The transverse-field Ising model on a sawtooth ring of 8 triangles, at Γ = 4

With Pauli matrices on 16 sites, H = C − Γ Σ Xᵢ and C = Σ J ZᵢZⱼ over 24 bonds:
J = 2 on 1–3, 5–7, 9–11, 13–15
J = 1 on 1–2, 1–16, 2–3, 3–4, 4–5, 5–6, 6–7, 7–8, 8–9, 9–10, 10–11, 11–12, 12–13, 13–14, 14–15, 15–16
J = −1 on 1–15, 3–5, 7–9, 11–13
Bound the lowest energy E₀.

Bounds are rounded outwards (lower ones down, upper ones up), and the values g(b) are rounded down before they are summed. Errors come from the printed bounds.

C is least, −20, in 32 configurations, such as {1,4,7,9,12,15} down, which frustrates 2–3, 5–6, 10–11, 13–14. So −20 − 16×4 = −84 ≤ E₀ ≤ −64, the energy with every X = 1. Give each site half of its bonds' energy, of size at most ½Σ|J|. Xᵢ anticommutes with that, so E₀ ≥ −8×√(4² + 1²) − 8×√(4² + 2.5²) ≥ −70.721.

No off-diagonal element is positive, so E₀ ≥ min Hψ/ψ over configurations, for any ψ > 0 (Barta). Take ψ = r^(C/2) with r = 0.8867. If flipping site i raises C by 2bᵢ, then Hψ/ψ = Σ g(bᵢ) with g(b) = −b/2 − 4×0.8867ᵇ, which is at least −4.693 at b = 5, −4.289 at 3, −4.145 at 2, −4.047 at 1, −4 at 0, −4.012 at −1, −4.088 at −2, −4.238 at −3, −4.798 at −5. The worst configuration at 8 of the 19 values of C:
C | configurations | down spins of the worst | Hψ/ψ
−20 | 32 | {1,4,7,9,12,15} | 4g(5) + 4g(3) + 4g(2) + 4g(0) ≥ −68.508
−16 | 176 | {3,5,8,11,13} | 4g(5) + 2g(3) + 3g(2) + 2g(1) + 4g(0) + g(−2) ≥ −67.967
−14 | 512 | {1,2,4,7,9,12,14} | 3g(5) + 2g(3) + 4g(2) + 2g(1) + 4g(0) + g(−3) ≥ −67.569
−6 | 5888 | {1,2,4,7,9} | 3g(5) + g(3) + 2g(2) + 2g(1) + 4g(0) + 2g(−2) + g(−3) + g(−5) ≥ −67.964
0 | 8800 | {1,2,3,5,8,10,11} | 2g(5) + g(3) + 2g(2) + g(1) + 4g(0) + g(−1) + 2g(−2) + g(−3) + 2g(−5) ≥ −68.034
6 | 4992 | {1,2,3,4,7,9,11} | g(5) + 2g(2) + 2g(1) + 4g(0) + g(−1) + 2g(−2) + g(−3) + 3g(−5) ≥ −67.897
16 | 432 | {1,2,3,9,11} | g(2) + 4g(0) + 2g(−1) + 3g(−2) + 2g(−3) + 4g(−5) ≥ −68.101
20 | 82 | {1,2,3,9,10,11} | 4g(0) + 4g(−2) + 4g(−3) + 4g(−5) ≥ −68.496
The other 11 values of C give at least −68.04, so Barta's bound is E₀ ≥ −68.508.

The eigenvector certifies −66.20497 ≤ E₀ ≤ −66.20496. It has mean X ≈ 0.97, and weight ≈ 0.0065 on the 32 minima of C. Optimized Barta and Rayleigh bounds, with sizes counted after symmetry, and errors from that upper end relative to the 2.20496 that it gains below −64:
  log ψ ∝ C (1 parameter): −68.501 (104%) and −66.171 (1.5%)
  a weight per bond (4 parameters): −67.528 (60%) and −66.183 (1.0%)
  + ZᵢZⱼ at distance 2 (8 parameters, 0.1 s): −66.579 (17%) and −66.2038 (0.053%)
  + all ZᵢZⱼ (20 parameters, 0.3 s): −66.376 (7.8%) and −66.20475 (<0.01%)
  + any function of each bᵢ (23 parameters, 0.2 s): −66.270 (2.9%) and −66.20492 (<0.01%)
Minimizing ⟨H⟩ subject only to ⟨O†O⟩ ≥ 0 needs no enumeration. It gives −66.273 (3.1%; 63 moments) with O spanned by 1 and single Paulis, −66.273 (3.1%; 141 moments) with bond ZZ too and −66.20573 (0.035%; 957 moments, 1 s) with all bond strings.

The two simple lower bounds at other fields, each retuned, with wC shared out among the sites and the rest bounded by C's minimum:
Γ | w | anticommutation ≥ | r | Barta ≥ | E₀ ≤
0.25 | 0.15 | −22.94 | 0.523 | −21.46 | −21.12
1 | 0.55 | −31.74 | 0.7 | −28.01 | −26.05
3 | 1 | −56.54 | 0.8554 | −53.79 | −50.95
10 | 1 | −162.87 | 0.9516 | −161.91 | −160.88